Lowest level of a polyomino of 17 squares with free, repulsive and attractive walls

· · A B ·
C D E F G
H I J K ·
L M N O ·
P · · Q ·

In the union of these 17 unit squares, a particle has the energy ∫|∇ψ|² + ∮αψ², so that ∂ψ/∂n + αψ = 0 on the boundary. Here α = −1 along the bottom of Q; α = 1 along the left of Q and the bottom of G; and α = 0 (free, or Neumann) on every other wall. Bound the lowest eigenvalue λ, in the continuum, and decide its sign. Then bound the probabilities of some well-occupied squares.

Bounds, including those on probabilities, are rounded outwards (lower ones down, upper ones up). Gaps and the probabilities' ranges come from the printed numbers.

A constant ψ gives λ ≤ (1×2 − 1×1)/17 = 1/17. Along a straight run of squares, the energy per unit probability is at least the lowest level of an interval with the same length and end coefficients.

direction | runs | length | α at the ends | level ≥
along x | AB | 2 | 0, 0 | 0
along x | CDEFG | 5 | 0, 0 | 0
along x | HIJK, LMNO | 4 | 0, 0 | 0
along x | P | 1 | 0, 0 | 0
along x | Q | 1 | 0, 1 | 0.7401
along y | AEJN, CHLP | 4 | 0, 0 | 0
along y | BFKOQ | 5 | −1, 0 | −1.0002
along y | DIM | 3 | 0, 0 | 0
along y | G | 1 | 0, 1 | 0.7401

No square's two runs are cheaper than B's, so slicing gives λ ≥ −1.0002.

From above, try a piecewise bilinear ψ with these corner values:

 ·  ·  1  1  1  ·
 1  1  1  1  1  1
 1  1  1  2  1  0
 1  1  2  3  3  ·
 1  1  2  5  7  ·
 1  1  · 12 19  ·

Summed over A to Q, ∫|∇ψ|² = (0 + 0 + 0 + 0 + 4 + 4 + 4 + 0 + 4 + 12 + 16 + 0 + 6 + 34 + 64 + 0 + 688)/6 = 418/3 and ∫ψ² = (36 + 36 + 36 + 36 + 58 + 58 + 22 + 36 + 58 + 150 + 190 + 36 + 84 + 340 + 760 + 36 + 4498)/36 = 3235/18. The integral of ψ² is 733/3 where α = −1 and 230/3 where α = 1. So λ ≤ −102/647 ≤ −0.1576.

Hersch's method gives each shared edge its own number p, and adds p∫ψ² over that edge to the energy on one side and −p∫ψ² on the other, which changes nothing in total. Each square then separates into intervals with these Robin coefficients at their ends (α at walls), and λ is at least the lowest square's level. The table gives each interval's two coefficients and its ground state, with rounded constants and coordinates measured within the square, and adds up the exact levels, each rounded down.

square | x ends: ground state | y ends: ground state | level ≥
A | (0, 0.07): cos(0.262x) | (−0.31, 0): cosh(0.587(1−y)) | 0.0683 − 0.3449 = −0.2766
B | (−0.07, 0): cosh(0.268(1−x)) | (−0.2, 0): cosh(0.463(1−y)) | −0.0717 − 0.2141 = −0.2858
C | (0, −0.18): cosh(0.437x) | (−0.09, 0): cosh(0.305(1−y)) | −0.1914 − 0.0928 = −0.2842
D | (0.18, −0.14): cos(0.121x − 0.98) | (−0.27, 0): cosh(0.544(1−y)) | 0.0146 − 0.2962 = −0.2816
E | (0.14, −0.07): cos(0.243x − 0.52) | (−0.48, 0.31): cosh(0.581(1−y) + 0.60) | 0.0588 − 0.3376 = −0.2788
F | (0.07, 0.77): cos(0.831x − 0.084) | (−0.82, 0.2): cosh(0.986(1−y) + 0.21) | 0.6909 − 0.9732 = −0.2823
G | (−0.77, 0): cosh(1.01(1−x)) | (1, 0): cos(0.860(1−y)) | −1.0143 + 0.7401 = −0.2742
H | (0, −0.29): cosh(0.566x) | (−0.04, 0.09): cos(0.214y + 0.19) | −0.3204 + 0.0456 = −0.2748
I | (0.29, −0.46): cosh(0.567x + 0.56) | (−0.18, 0.27): cos(0.200y + 0.73) | −0.3213 + 0.0401 = −0.2812
J | (0.46, −0.25): sin(0.298x + 0.57) | (−0.57, 0.48): cosh(0.612(1−y) + 1.1) | 0.0887 − 0.3746 = −0.2859
K | (0.25, 0): cos(0.480(1−x)) | (−0.74, 0.82): sinh(0.717(1−y) + 1.3) | 0.2304 − 0.5136 = −0.2832
L | (0, −0.47): cosh(0.744x) | (0.26, 0.04): cos(0.531y − 0.46) | −0.5538 + 0.2816 = −0.2722
M | (0.47, −0.61): cosh(0.669x + 0.87) | (0, 0.18): cos(0.412y) | −0.4470 + 0.1697 = −0.2773
N | (0.61, −0.82): cosh(0.872x + 0.87) | (0, 0.57): cos(0.690y) | −0.7610 + 0.4764 = −0.2846
O | (0.82, 0): cos(0.799(1−x)) | (−0.92, 0.74): cosh(0.955(1−y) + 1.0) | 0.6377 − 0.9125 = −0.2748
P | (0, 0): 1 | (0, −0.26): cosh(0.533y) | −0.2842
Q | (1, 0): cos(0.860(1−x)) | (−1, 0.92): cosh(1.01(1−y) + 1.5) | 0.7401 − 1.0257 = −0.2856

Hence λ ≥ −0.2859, set by J. Subdividing tightens this. Each row below uses the optimal p on its grid for the lower bound, and Rayleigh–Ritz with piecewise biquadratic functions for the upper one. The best trial state's kinetic energy is 1.06. Graded parts grow as 1:3:5:… from both ends.

parts per side | numbers p | functions | lower | upper | gap/kinetic energy | time
1 | 23 | 91 | −0.2839 | −0.2755 | 0.79% | 10 ms
2 equal | 114 | 317 | −0.2803 | −0.2774 | 0.27% | 30 ms
4 graded | 500 | 1177 | −0.27871 | −0.27787 | 0.079% | 60 ms
8 graded | 2088 | 4529 | −0.27817 | −0.27795 | 0.021% | 0.2 s
16 graded | 8528 | 17761 | −0.278018 | −0.277961 | 0.0054% | 1.2 s

The attraction pulls λ below zero, which the bilinear trial state is the first to prove.

Add a potential ±v where the ground state has probability P. As a trial state it gives λ(±v) ≤ λ ± vP, so with λ ≤ −0.277961, Hersch's lower bounds on λ(+v) and λ(−v) confine P.

place | v | λ(+v) ≥ | λ(−v) ≥ | proved range of P | best trial state
Q | 0.02 | −0.262944 | −0.293345 | 75.0% to 77.0% | 76.0%
O | 0.05 | −0.272265 | −0.283951 | 11.3% to 12.0% | 11.7%
N | 0.1 | −0.274602 | −0.281693 | 3.3% to 3.8% | 3.5%